The one-dimensional exponential model of [He–He–H]²⁺

Three electrons on a continuous line repel by w(r) = exp(−r/2), in atomic units. Fixed nuclei of charges 2, 2 and 1 at x = −2, 0 and 2 attract each with v(x) = −2 exp(−|x + 2|/2) − 2 exp(−|x|/2) − exp(−|x − 2|/2). E is the lowest doublet, and E′ the second doublet. Nuclear repulsion is not included.

Bounds, including those on v, orbital energies and Onsager's cost, are rounded outwards (lower ones down, upper ones up). Gaps and the percentage recovered come from the printed numbers.

Cutting the line at ±10 with Neumann conditions can only lower E, and v ≥ −0.053 outside. With one, two or three electrons out there, their repulsion dropped and the rest bounded as below, the energy is at least −4.530 − 0.053 = −4.583, −2.560 − 2 × 0.053 = −2.666 or −3 × 0.053 = −0.159. So a lower bound for |x| < 10 holds on the whole line, up to −4.583.

At the nuclei, v(−2) = −2 − 2 exp(−1) − exp(−2) = −2.871, v(0) = −2 exp(−1) − 2 − exp(−1) = −3.104 and v(2) = −2 exp(−2) − 2 exp(−1) − 1 = −2.006. Inside the cuts, orbitals 1 to 4 have energies of at least −2.560, −2.009, −1.454, −0.961. Dropping w gives E ≥ −2 × 2.560 − 2.009 = −7.129.

Onsager: w is positive definite, so the three electrons with countercharges 1, 1.1 and 0.5 at −2, 0 and 2 have energy ≥ 0, self-terms included. In place of their repulsion, v becomes −exp(−|x + 2|/2) − 0.9 exp(−|x|/2) − 0.5 exp(−|x − 2|/2), at a cost of ½(3 + 1² + 1.1² + 0.5²)w(0) + 1.65w(2) + 0.5w(4) ≤ 3.405. The new levels inside the cuts give E ≥ −2 × 1.158 − 0.789 − 3.405 = −6.510, recovering 44% of w's effect (about 1.41).

A preliminary trial state gives E ≤ −5.71. Bazley's inequality w ≥ P[P(w + c)⁻¹P]⁻¹P − c holds for any projection P and shift c > 0. If P keeps the orbital products with energy under the cutoff −5.71 + 3c, all others stay at or above −5.71, and a finite matrix gives the bound. Projected singly, the pairs in the orbitals (1,1,2), even or odd under exchange, would trade means for harmonic means:
pair | number | ⟨w⟩ | 1/⟨1/(w + 0.2)⟩ − 0.2
(1,1) even | 1 | 0.629 | 0.565
(1,2) odd | 1.5 | 0.508 − 0.129 ≈ 0.379 | 0.338
(1,2) even | 0.5 | 0.508 + 0.129 ≈ 0.637 | 0.573
First order is about −7.129 + 0.629 + 1.5 × 0.379 + 0.5 × 0.637 ≈ −5.613. The cutoff −5.11 keeps 16 doublets and gives −5.740. The best trial state's main configurations in the first eight orbitals have these uncertified weights.
orbitals | energy | in that matrix's lowest state | in the best trial state
(1,1,2) | −2 × 2.560 − 2.009 = −7.129 | 0.8947 | 0.8866
(1,2,3) | −2.560 − 2.009 − 1.454 = −6.023 | 0.0563 | 0.0607
(1,1,4) | −2 × 2.560 − 0.961 = −6.081 | 0.0343 | 0.0350
(1,1,3) | −2 × 2.560 − 1.454 = −6.574 | 0.0135 | 0.0143
(1,2,4) | −2.560 − 2.009 − 0.961 = −5.530 | 0.0005 | 0.0006
(2,3,3) | −2.009 − 2 × 1.454 = −4.917 | left out | 0.0005
(2,2,4) | −2 × 2.009 − 0.961 = −4.979 | left out | 0.0005
all others | – | 0.0007 | 0.0018

Rayleigh–Ritz with walls at ±10 gives upper bounds, and gaps are relative to w's effect, 1.41.
c | cutoff | Neumann states | lower | upper | gap | time
0.2 | −5.11 | 16 | −5.740 | −5.715 | 1.8% | 50 ms
0.5 | −4.21 | 44 | −5.7257 | −5.7182 | 0.53% | 60 ms
1 | −2.71 | 166 | −5.7221 | −5.7198 | 0.16% | 0.10 s
2 | 0.29 | 901 | −5.72086 | −5.72024 | 0.044% | 0.82 s
With fewer states, Neumann cuts at ±3 give −5.928 inside but only −6.356 outside, and walls there give −5.437. Neumann cuts at ±5 give −5.725 inside and −5.171 outside, and walls there give −5.717. Altogether −5.72086 ≤ E ≤ −5.72024.

The same method encloses the other state.
state | bound without w (inside the cuts) | main orbitals and weight | lower | upper | minus E
second doublet | −6.578 | (1,2,2), 47% | −5.37687 | −5.37634 | [0.34337, 0.34452]

Moving the three nuclei gives:
spacings | nuclear repulsion | that plus E | E′ − E
1, 1 | 6w(1) + 2w(2) = 4.3749 | [−2.55887, −2.55787] | [0.56241, 0.56501]
1.5, 1.5 | 6w(1.5) + 2w(3) = 3.2805 | [−3.0307, −3.0293] | [0.4644, 0.4673]
2, 2 | 6w(2) + 2w(4) = 2.477947 | [−3.24292, −3.24229] | [0.34337, 0.34452]
2.5, 2.5 | 6w(2.5) + 2w(5) = 1.8832 | [−3.32736, −3.32646] | [0.25186, 0.25455]
3.5, 3.5 | 6w(3.5) + 2w(7) = 1.1030 | [−3.3547, −3.3530] | [0.1629, 0.1660]
The total falls at each step outwards.